Free energy of a sixteen-vertex model on the square lattice

Each edge of the infinite square lattice is empty (0) or carries a bond (1). A vertex has Boltzmann weight 1 with one bond, two bonds in line or two bonds at a right angle; 3 with three bonds; and is otherwise forbidden. Bound κ = lim Z^(1/N), where Z sums these weights on a rectangle of N vertices, with the outgoing edges free. The free energy per vertex is −kT ln κ.

Bounds are rounded outwards (lower ones down, upper ones up), and the gaps between them come from the printed numbers.

Let λₙ and μₙ be the growth factors of Z per row on an open strip and on a cylinder, with rows of n vertices. Building Z column by column instead uses a matrix S that is symmetric, because the weights are mirror symmetric. Rayleigh's principle for S, with half of a strip as trial vector, gives κ^(n−m) ≥ λₙ/λₘ for even m < n, and tr Sⁿ gives κⁿ ≤ μₙ for even n (Calkin–Wilf).

Each growth factor is the top eigenvalue of a transfer matrix T, in which a row stands for the n edges that lead to the next. Rows equivalent under spatial symmetry form one class. Entry (i, j) sums the weights of all rows of class j that can follow one of class i. Rows that are forbidden, or that nothing can follow, are left out.

With no vertices a row is one free edge, so λ₀ = 2.
Strip of 1, on 0, 1: T = [3 6; 6 7], so λ₁ = 5 + 2√10 ≈ 11.325.
Strip of 2, on 00, 01, 11: T = [5 20 20; 10 30 20; 20 40 25] has the characteristic factor x³ − 60x² − 375x + 1250, so λ₂ ≈ 65.439.
Cylinder of 2, joined both ways round, on 00, 01, 11: T = [3 10 12; 5 18 7; 12 14 19] has the characteristic factor x³ − 40x² + 161x + 1130, so μ₂ ≈ 34.357.
Strip of 3, on 000, 001, 010, 011, 101, 111: T = [8 32 17 68 32 68; 16 49 34 101 34 66; 17 68 13 52 68 52; 34 101 26 89 66 74; 32 68 68 132 33 67; 68 132 52 148 67 88] maps (15, 19, 17, 24, 24, 33) to (5661, 7167, 6364, 9033, 9099, 12476), so 6364/17 ≤ λ₃ ≤ 9099/24. Numerically, λ₃ ≈ 377.28.
Cylinder of 3, on 000, 001, 011, 111: T = [4 27 54 40; 9 43 72 26; 18 72 67 43; 40 78 129 28] maps (17, 19, 25, 33) to (3251, 3628, 4768, 6311), so 4768/25 ≤ μ₃ ≤ 6311/33. Numerically, μ₃ ≈ 190.94.
Strip of 4, on 0000, 0001, 0010, 0011, 0101, 0110, 0111, 1001, 1011, 1111: T = [13 52 54 108 108 58 232 52 216 232; 26 79 108 161 166 116 344 54 222 224; 27 108 81 162 162 42 168 108 324 168; 54 161 162 294 204 84 291 106 348 246; 54 166 162 204 274 84 256 116 308 176; 58 232 84 168 168 58 232 232 336 232; 116 344 168 291 256 116 359 224 422 254; 52 108 216 212 232 232 448 58 224 218; 108 222 324 348 308 168 422 112 341 247; 232 448 336 492 352 232 508 218 494 313] maps (19, 24, 21, 30, 27, 28, 38, 30, 38, 52) to (41057, 51994, 45888, 65226, 58346, 60242, 82484, 65848, 82842, 113868), so 60242/28 ≤ λ₄ ≤ 65848/30. Numerically, λ₄ ≈ 2175.9.
Cylinder of 4, on 0000, 0001, 0011, 0101, 0111, 1111: T = [7 56 120 58 248 136; 14 102 170 89 285 90; 30 170 260 104 302 134; 29 178 208 154 246 85; 62 285 302 123 422 106; 136 360 536 170 424 199] maps (20, 22, 29, 25, 36, 50) to (22030, 24439, 32052, 27484, 39835, 55648), so 27484/25 ≤ μ₄ ≤ 55648/50. Numerically, μ₄ ≈ 1107.2.

Each eigenvalue lies between a Rayleigh quotient and the largest ratio (Tv)ᵢ/vᵢ of a positive vector (Collatz–Wielandt), and what follows uses those enclosures unrounded, or the exact values. The table takes the best m, and gives the least gap so far in ln κ over the estimated entropy, Δ ≈ 1.06 per vertex.
n | m | κ ≥ | κ ≤ | gap/Δ | time
1 | 0 | 5.6622 | – | – | <0.01 s
2 | 0 | 5.7200 | 5.8615 | 2.3% | <0.01 s
3 | 2 | 5.7654 | – | 1.6% | <0.01 s
4 | 2 | 5.7663 | 5.7684 | 0.034% | <0.01 s
5 | 4 | 5.7670 | – | 0.023% | <0.01 s
6 | 4 | 5.767087 | 5.767128 | 0.00067% | <0.01 s
7 | 6 | 5.767099 | – | 0.00047% | <0.01 s
8 | 6 | 5.76709932 | 5.76710031 | 1.6×10⁻⁵% | <0.01 s
9 | 8 | 5.76709951 | – | 1.3×10⁻⁵% | <0.01 s
10 | 8 | 5.767099518 | 5.767099547 | 4.7×10⁻⁷% | 0.02 s

Parity matters here: λ₂/λ₁ = 5.778 exceeds κ and μ₃^(1/3) = 5.7584 is below κ. The trial vector may also weight the states 0, 1 along each side of the strip: (3, 4) lifts √(λ₂/λ₀) from 5.7200 to 5.7647, and (3, 4) lifts √(λ₄/λ₂) from 5.766378 to 5.767075.

Altogether 1.7521692709 ≤ ln κ ≤ 1.7521692760. With all weights raised to the powers 1 ∓ 0.0002, μ₁₀ gives κ ≤ 5.766298594 and κ ≤ 5.767900696. As ln κ is convex in that power, chords to κ ≥ 5.767099518 bound its slope, the mean log weight per vertex: 0.69443 ≤ ⟨ln w⟩ ≤ 0.69457. So the entropy has 1.05759 ≤ ln κ − ⟨ln w⟩ ≤ 1.05774.